The spin of three strongly repelling electrons on a ring of 10 sites

The 10 sites have one orbital each, and the 10 bonds are 1–2–…–10 and 1–10. The Hamiltonian is H = −t Σ hᵢⱼ + U Σ nᵢ↑nᵢ↓, where hᵢⱼ = Σσ (c†ᵢσ cⱼσ + h.c.) hops along a bond. Here t = 1, so energies are in units of t.

This finite Hubbard model holds three electrons, and E(S) is its lowest energy with total spin S. Which spin does the ground state have at large U, and from which U on can that be proved?

Each U that suffices for the proof is rounded up, and any U up to which a trial state wins is rounded down. Ratios come from the printed numbers.

The one-electron levels are ±2, ±1.61803 (twice) and ±0.61803 (twice). The fully polarized state fills the lowest three, for an energy of −5.2361 at any U. Let T be the hopping, P project on states with no doubly occupied site, and Q = 1 − P. At U = ∞ only PTP is left.

S | multiplets in P | in Q | lowest of T | lowest of PTP
1/2 | 240 | 90 | −5.6180 | −5.1216
3/2 | 120 | 0 | −5.2361 | −5.2361

The quartet wins at U = ∞, and since that state feels no repulsion, its energy E* ≈ −5.2361 is an upper bound at every U. For another spin, let γ be the height of PTP above E*, and κ the depth of T below E*, so that Q(H − E*)Q ≥ U − κ. With B = QTP, the Schur complement shows that this spin lies above E* once U > κ + ‖B(PTP − E*)⁻¹B†‖, and more crudely once U > κ + ‖B‖²/γ. For S = 1/2 the crude value is about 0.3819 + 8.25/0.1145. Keeping all of QHQ gives the exact U at which the spin passes E*. Each value is rounded up and verified (0.05 s in all), and covers every larger U.

S | κ | γ | ‖B‖² | U that suffices: crude | with the resolvent | with all of QHQ
1/2 | 0.3819 | 0.1145 | 8.25 | 72.5 | 9.87 | 6.07

So the ground state is a quartet for every U ≥ 6.07. The crude test asks for 12 times that, and the resolvent for 1.63 times. A trial state with S = 1/2 beats E* at U = 6.06 and below. Uncertified values of E(S) − E*, for the spins that depend on U, are:

U | S = 1/2
0.5 | −0.294
1 | −0.228
2 | −0.138
5 | −0.020
10 | 0.041
20 | 0.076

Other electron numbers N < 10 go the same way, where no spin has over 2600 multiplets. Near ties at U = ∞ are left undecided. Each other spin listed has no states in Q, and so stays above E* at every U.

N | E* | other S | κ | γ
2 | −3.8042 (S = 0) | 1 | −0.1862 | 0.1862
4 | −6.155 (S = 0 or 1, within 0.01) | – | – | –